Six strictly correlated electrons in a row of four model atoms

On a continuous line, the density ρ is a sum of normalized peaks, with weights 1 for exp(−|x|), 2.5 for exp(−3|x − 2|), 0.5 for exp(−|x − 6|) and 2 for exp(−2|x − 11|). Pairs at distance d repel with w = exp(−d/2). V is the least mean repulsion of any plan, a joint distribution of the six positions with density ρ.

Bounds on the repulsion are rounded outwards (lower ones down, upper ones up). Gaps come from the printed numbers.

Let N(x) be the mean number to the left of x. For falling, convex w, Seidl's plan is optimal (Colombo, De Pascale and Di Marino): draw t uniformly from (0, 1), and put the electrons where N(x) = t, t + 1, t + 2, t + 3, t + 4 and t + 5. It keeps the count in every interval as steady as whole numbers allow. Here the electrons' territories meet at x = 1.27, 1.95, 2.33, 8.87 and 11.00.

To bound its energy, cut t into K equal slices. Since w is convex, a pair's mean repulsion in a slice is at least w at its mean distance (Jensen), and at most the chord of w there, drawn across all distances that the positions' ranges allow (w at the least, if they are unbounded). For K = 5, with the chords from unrounded positions:
t | ranges of the positions | mean positions | repulsion ≥ | ≤
0 to 0.2 | −∞ to −0.92, 1.27 to 1.53, 1.95 to 2.00, 2.33 to 2.51, 8.87 to 10.20, 11.00 to 11.11 | −1.92, 1.41, 1.98, 2.42, 9.78, 11.05 | 3.23 | 3.61
0.2 to 0.4 | −0.92 to −0.23, 1.53 to 1.69, 2.00 to 2.06, 2.51 to 2.90, 10.20 to 10.55, 11.11 to 11.26 | −0.534, 1.614, 2.031, 2.673, 10.394, 11.181 | 3.70 | 3.75
0.4 to 0.6 | −0.23 to 0.21, 1.69 to 1.80, 2.06 to 2.13, 2.90 to 5.11, 10.55 to 10.75, 11.26 to 11.46 | −0.01, 1.74, 2.09, 3.81, 10.65, 11.35 | 3.34 | 3.52
0.6 to 0.8 | 0.21 to 0.77, 1.80 to 1.88, 2.13 to 2.22, 5.11 to 6.23, 10.75 to 10.89, 11.46 to 11.81 | 0.47, 1.84, 2.17, 5.75, 10.82, 11.61 | 3.01 | 3.07
0.8 to 1 | 0.77 to 1.27, 1.88 to 1.95, 2.22 to 2.33, 6.23 to 8.87, 10.89 to 11.00, 11.81 to ∞ | 1.04, 1.91, 2.27, 7.12, 10.95, 12.31 | 3.00 | 3.43

Averaging over the slices, with the last upper bound standing for V in gap/V:
K | V ≥ | V ≤ | gap/V | time
1 | 2.95 | 6.14 | 97% | 0.02 s
2 | 3.21 | 4.11 | 27% | 0.03 s
5 | 3.256 | 3.476 | 6.7% | 0.06 s
20 | 3.2902 | 3.3142 | 0.73% | 0.2 s
100 | 3.29322 | 3.29534 | 0.064% | 1 s
500 | 3.293477 | 3.293699 | 0.0067% | 5 s

The dual certificate is the Kantorovich potential u, whose slope at x is the leftward force from the other electrons when one is at x. With u(−∞) = 0, uncertified and from unrounded positions:
x | ρ | N(x) | the others | u′ | u
−3 | 0.025 | 0.025 | 1.3, 2.0, 2.4, 9.3, 11.0 | 0.14 | 0.27
−2 | 0.068 | 0.068 | 1.4, 2.0, 2.4, 9.7, 11.0 | 0.22 | 0.45
−1 | 0.18 | 0.184 | 1.5, 2.0, 2.5, 10.2, 11.1 | 0.34 | 0.73
0 | 0.51 | 0.504 | 1.7, 2.1, 3.7, 10.7, 11.4 | 0.47 | 1.14
1 | 0.37 | 0.880 | 1.9, 2.3, 6.7, 10.9, 12.1 | 0.62 | 1.66
2 | 3.8 | 2.187 | −1.0, 1.5, 2.5, 10.2, 11.1 | −0.10 | 2.15
3 | 0.22 | 3.425 | −0.2, 1.7, 2.1, 10.6, 11.3 | −0.66 | 1.51
4 | 0.052 | 3.522 | 0.0, 1.8, 2.1, 10.7, 11.4 | −0.40 | 0.99
5 | 0.096 | 3.588 | 0.2, 1.8, 2.1, 10.7, 11.4 | −0.22 | 0.69
6 | 0.25 | 3.749 | 0.6, 1.9, 2.2, 10.9, 11.7 | −0.10 | 0.54
7 | 0.093 | 3.908 | 1.1, 1.9, 2.3, 11.0, 12.2 | −0.01 | 0.48
8 | 0.039 | 3.968 | 1.2, 1.9, 2.3, 11.0, 12.7 | 0.09 | 0.53
9 | 0.049 | 4.006 | −4.5, 1.3, 1.9, 2.3, 11.0 | 0.14 | 0.66
10 | 0.28 | 4.131 | −1.3, 1.5, 2.0, 2.4, 11.1 | 0.26 | 0.86
11 | 2.0 | 4.998 | 1.3, 1.9, 2.3, 8.8, 14.2 | −0.08 | 1.14
12 | 0.27 | 5.864 | 1.0, 1.9, 2.3, 6.6, 10.9 | −0.34 | 0.79
13 | 0.037 | 5.981 | 1.2, 1.9, 2.3, 8.4, 11.0 | −0.24 | 0.50

Moving the peaks, with their shapes fixed (K = 200):
centres | V ≥ | V ≤
0, 1, 3, 5.5 | 4.8290 | 4.8303
0, 1.5, 4.5, 8.25 | 3.83028 | 3.83118
0, 3, 9, 16.5 | 2.73421 | 2.73497
0, 4, 12, 22 | 2.44763 | 2.44856